Moment bounds for two spin-3/2 ions joined by a ligand at 90°

The cluster has eight orbitals and 10 electrons, with model parameters in eV:
- ions A and B: orbitals d₁, d₂ and d₃ at ε = −9.8; U = 5, J = 0.8
- ligand L: orbitals x and y at ε = −6; U = 3, J = 0.6
Each atom has Σ εᵢnᵢ + U Σ nᵢ↑nᵢ↓, plus Kanamori's (U − 5J/2)nᵢnⱼ − 2J Sᵢ·Sⱼ + J(c†ᵢ↑c†ᵢ↓cⱼ↓cⱼ↑ + h.c.) for each pair of its orbitals. The hopping −t Σσ (c†ᵢσ cⱼσ + h.c.) has t = 0.71 for A(d₁)–L(x), A(d₁)–L(y) and B(d₁)–L(y); t = −0.71 for B(d₁)–L(x); t = 0.1 for A(d₁)–B(d₁).

E(S) is this finite model's lowest energy with total spin S, measured from −55.2 eV, the rounded minimum without hopping. Do high-degree operators on single atoms or bilinears between atoms give the better lower bound?

Bounds are rounded outwards (lower ones down, upper ones up). Gaps and percentages come from the printed numbers, and those marked ≤ are rounded up.

Writing n(s) for n electrons with spin s, the interacting atoms have these lowest energies at and near their fillings:
- A and B: 2(0) at −15.4; 2(1) at −17; 3(1/2) at −19.2; 3(3/2) at −21.6; 4(0) at −18; 4(1) at −19.6
- L: 2(0) at −9.6; 2(1) at −10.8; 3(1/2) at −12; 4(0) at −12

Without hopping, a lowest state has 3(3/2) on A, 4(0) on L and 3(3/2) on B, at −21.6 − 12 − 21.6. With it, numerical eigenvectors give E(0) ≤ −0.8087, E(1) ≤ −0.80974, E(2) ≤ −0.81164 and E(3) ≤ −0.81448. For certified lower bounds we minimize ⟨H⟩ over symmetric moments that make ⟨X†Y⟩ positive semidefinite for X and Y in one list for the whole cluster, in a state annihilated by Σnᵢ − 10, by the total Sᶻ − S and S⁺, and by operators that lead to an impossible sector. The list always has 1, c, c† and the bilinears within each atom.

One route adds the bilinears between atoms, which gives the D, Q and G conditions. The other makes each interacting atom's density matrix positive, and adds the spin-½ parts of its cubic operators c†cc and quintic ones c†c†ccc, with adjoints, in which just one orbital, a hopping one, appears an odd number of times. For example, with A's orbitals numbered in order, the commutator of c₁↑ with that atom's energy is −9.8c₁↑ + 5n₁↓c₁↑ + 2.6n₂↑c₁↑ + 3.4n₂↓c₁↑ − 0.8S⁻₂c₁↓ + 0.8c†₁↓c₂↓c₂↑ + 2.6n₃↑c₁↑ + 3.4n₃↓c₁↑ − 0.8S⁻₃c₁↓ + 0.8c†₁↓c₃↓c₃↑. Spin dressing adds Sᶻc↑ + S⁻c↓, with an ion's spin and another atom's hopping electron.

constraints | moments for each S | seconds | E(1) ≥ | E(2) ≥ | E(3) ≥ | gap/|E(2)|
atomic density matrices | 249, 249, 249 | 1.1 | −1.126 | −1.051 | −0.8352 | 29%
those + cubic | 489, 489, 489 | 3.0 | −0.9039 | −0.8703 | −0.81449 | 7.2%
those + cubic + quintic | 1769, 1769, 1769 | 82 | −0.8916 | −0.8663 | −0.81449 | 6.7%
DQG | 364, 364, 364 | 1.4 | −0.8132 | −0.81197 | −0.81449 | 0.041%
DQG + atomic density matrices | 447, 447, 447 | 3.9 | −0.8128 | −0.81195 | −0.81449 | 0.038%
both routes | 1887, 1887, 1887 | 105 | −0.8125 | −0.81178 | −0.81449 | 0.017%
both + spin dressing | 2343, 2343, 2343 | 193 | −0.81064 | −0.81177 | −0.81449 | 0.016%

For the quintet, which hopping takes down to −0.812 eV, DQG ends within 0.33 meV, while the atomic route leaves 54.66 meV. The trial states put the quintet 2.84 meV above the septet, and the table proves at least 2.71 meV. These are some uncertified optimal moments for S = 2, each rounded on its own, where a hop is Σσ (c†c + h.c.).

mean of | first row | with cubic | DQG | last row | trial state, symmetrized
electrons in A(d₁) | 1.000 | 1.114 | 1.133 | 1.133 | 1.133
electrons in A(d₂) | 1.121 | 1.022 | 1.000 | 1.000 | 1.000
electrons in L(x) | 1.715 | 1.838 | 1.866 | 1.867 | 1.867
electrons in L(y) | 1.802 | 1.847 | 1.866 | 1.866 | 1.867
electrons in B(d₁) | 1.000 | 1.114 | 1.133 | 1.133 | 1.133
electrons in B(d₂) | 1.121 | 1.022 | 1.000 | 1.000 | 1.000
spin squared on A | 3.325 | 3.472 | 3.515 | 3.516 | 3.516
spin squared on B | 3.325 | 3.472 | 3.515 | 3.516 | 3.516
hop A(d₁)–L(x) | 0.840 | 0.554 | 0.487 | 0.486 | 0.486
hop A(d₁)–L(y) | 0.549 | 0.500 | 0.472 | 0.472 | 0.472
hop A(d₁)–B(d₁) | 0.479 | 0.133 | 0.051 | 0.050 | 0.050
hop L(x)–B(d₁) | −0.840 | −0.554 | −0.487 | −0.486 | −0.486
spin product of A and B | −0.559 | −0.601 | −0.689 | −0.689 | −0.689

Scaling every hopping changes the comparison as follows, leaving out S = 3 (within 1 meV throughout).

S | factor | E(S) ≤ | with cubic | gap | DQG | gap
1 | 0.25 | −0.061981 | −0.06297 | 1.6% | −0.062005 | ≤0.04%
1 | 0.5 | −0.23524 | −0.2466 | 4.8% | −0.23555 | 0.13%
1 | 2 | −2.3911 | −2.813 | 18% | −2.4091 | 0.75%
1 | 4 | −7.8985 | −8.165 | 3.4% | −7.9978 | 1.3%
2 | 0.25 | −0.061928 | −0.06277 | 1.4% | −0.061931 | ≤0.01%
2 | 0.5 | −0.23530 | −0.2437 | 3.6% | −0.23533 | ≤0.02%
2 | 2 | −2.3997 | −2.678 | 12% | −2.4015 | 0.075%
2 | 4 | −7.1242 | −7.520 | 5.6% | −7.1640 | 0.56%